The band edge of a layered potential

(a) A particle on the line has H = −d²/dx² + V (ħ²/2m = 1). V is periodic, and each period has layers of widths w = (1/2, 1/2, 1/2, 1/2, 1) and heights h = (0, 6, 8, 4, 1). Enclose the bottom E₀ of the spectrum.
(b) As in (a), with h = (0, 6, 8, 6, 1).
(c) As in (a), with h = (0, 6, 8, 10, 1).

Bounds are rounded outwards (lower ones down, upper ones up), the free gap is rounded down, and the rank-one test's sum is rounded up. Percentages come from the rounded numbers as printed.

(a) The bottom belongs to a periodic function, and H ≥ V + W′ − W² for any W. The mean of V is μ = (3 + 4 + 2 + 1)/3 = 10/3, an upper bound. With W′ = μ − V, W passes the interfaces at 0, 5/3, 1/3, −2, −7/3, 0 plus a constant, so centring it gives E₀ ≥ 10/3 − 2² = −2/3 > −0.667, no better than min V.

On one period −d²/dx² ≥ Δ(1 − |1⟩⟨1|), with Δ ≤ 4π²/(Σw)², the free gap, and |1⟩ the normalized constant. By Cauchy–Schwarz, H ≥ E if E < Δ and Σw/(h + Δ − E) ≤ Σw/Δ. Here 4π²/9 > 13/3 = Δ, and E = 19/10 passes the rank-one test: 15/73 + 15/253 + 15/313 + 15/193 + 30/103 ≤ 0.682 ≤ 9/13. So E₀ ≥ 19/10 = 1.9.

For an upper bound let g be periodic with mean zero and g″ = V − μ, so that ∫Vg = −∫g′². At depth t in each layer, the first-order correction is
  g = 25/36 − 7t/12 − 5t²/3: ∫g′² = 967/864, ∫g² = 91/864
  g = −1/72 − 9t/4 + 4t²/3: ∫g′² = 1147/864, ∫g² = 2327/17280
  g = −29/36 − 11t/12 + 7t²/3: ∫g′² = 223/864, ∫g² = 383/1080
  g = −49/72 + 17t/12 + t²/3: ∫g′² = 1087/864, ∫g² = 611/8640
  g = 1/9 + 7t/4 − 7t²/6: ∫g′² = 343/432, ∫g² = 53/135
In all ∫g′² = 685/144, ∫g² = 18281/17280 and ∫(V − μ)g² = 10291/12960. So 1 + (2/3)g gives E₀ ≤ 10/3 + (−685/162 + 10291/29160)/(3 + 18281/38880) < 2.217.

So 1.900 ≤ E₀ ≤ 2.217, a gap of 28% of the depth below V's mean (1.14). Numerically (uncertified) E₀ ≈ 2.1934. On the same scale the lower bounds −0.667 and 1.900 miss it by 251% and 26%, and the upper bounds 3.334 and 2.217 by 100% and 2.1%.

(b) The mean of V is μ = (3 + 4 + 3 + 1)/3 = 11/3, an upper bound. With W′ = μ − V, W passes the interfaces at 0, 11/6, 2/3, −3/2, −8/3, 0 plus a constant, so centring it gives E₀ ≥ 11/3 − (9/4)² = −67/48 > −1.40, no better than min V.

Here 4π²/9 > 13/3 = Δ, and E = 2 passes the rank-one test: 3/14 + 3/50 + 3/62 + 3/50 + 3/10 ≤ 0.6827 ≤ 9/13. So E₀ ≥ 2.

At depth t in each layer, the first-order correction is
  g = 29/36 − t/2 − 11t²/6: ∫g′² = 247/216, ∫g² = 463/2880
  g = 7/72 − 7t/3 + 7t²/6: ∫g′² = 343/216, ∫g² = 931/8640
  g = −7/9 − 7t/6 + 13t²/6: ∫g′² = 43/216, ∫g² = 3421/8640
  g = −59/72 + t + 7t²/6: ∫g′² = 283/216, ∫g² = 397/2880
  g = −1/36 + 13t/6 − 4t²/3: ∫g′² = 139/108, ∫g² = 953/2160
In all ∫g′² = 199/36, ∫g² = 1343/1080 and ∫(V − μ)g² = 847/1620. So 1 + (2/3)g gives E₀ ≤ 11/3 + (−398/81 + 847/3645)/(3 + 1343/2430) = 20279/8633 < 2.35.

So 2.00 ≤ E₀ ≤ 2.35, a gap of 26% of the depth below V's mean (1.35). Numerically (uncertified) E₀ ≈ 2.321. On the same scale the lower bounds −1.40 and 2.00 miss it by 276% and 24%, and the upper bounds 3.67 and 2.35 by 100% and 2.1%.

(c) The mean of V is μ = (3 + 4 + 5 + 1)/3 = 13/3, an upper bound. With W′ = μ − V, W passes the interfaces at 0, 13/6, 4/3, −1/2, −10/3, 0 plus a constant, so centring it gives E₀ ≥ 13/3 − (11/4)² = −155/48 > −3.230, no better than min V.

Here 4π²/9 > 13/3 = Δ, and E = 17/8 passes the rank-one test: 12/53 + 12/197 + 12/245 + 12/293 + 24/77 ≤ 0.689 ≤ 9/13. So E₀ ≥ 17/8 = 2.125.

At depth t in each layer, the first-order correction is
  g = 37/36 − t/3 − 13t²/6: ∫g′² = 259/216, ∫g² = 5417/17280
  g = 23/72 − 5t/2 + 5t²/6: ∫g′² = 475/216, ∫g² = 253/3456
  g = −13/18 − 5t/3 + 11t²/6: ∫g′² = 91/216, ∫g² = 8513/17280
  g = −79/72 + t/6 + 17t²/6: ∫g′² = 343/216, ∫g² = 6277/17280
  g = −11/36 + 3t − 5t²/3: ∫g′² = 73/27, ∫g² = 247/432
In all ∫g′² = 73/9, ∫g² = 3919/2160 and ∫(V − μ)g² = 2341/3240. So 1 + (2/3)g gives E₀ ≤ 13/3 + (−584/81 + 2341/7290)/(3 + 3919/4860) = 3591/1423 < 2.524.

So 2.125 ≤ E₀ ≤ 2.524, a gap of 22% of the depth below V's mean (1.85). Numerically (uncertified) E₀ ≈ 2.4856. On the same scale the lower bounds −3.230 and 2.125 miss it by 309% and 19%, and the upper bounds 4.334 and 2.524 by 100% and 2.1%.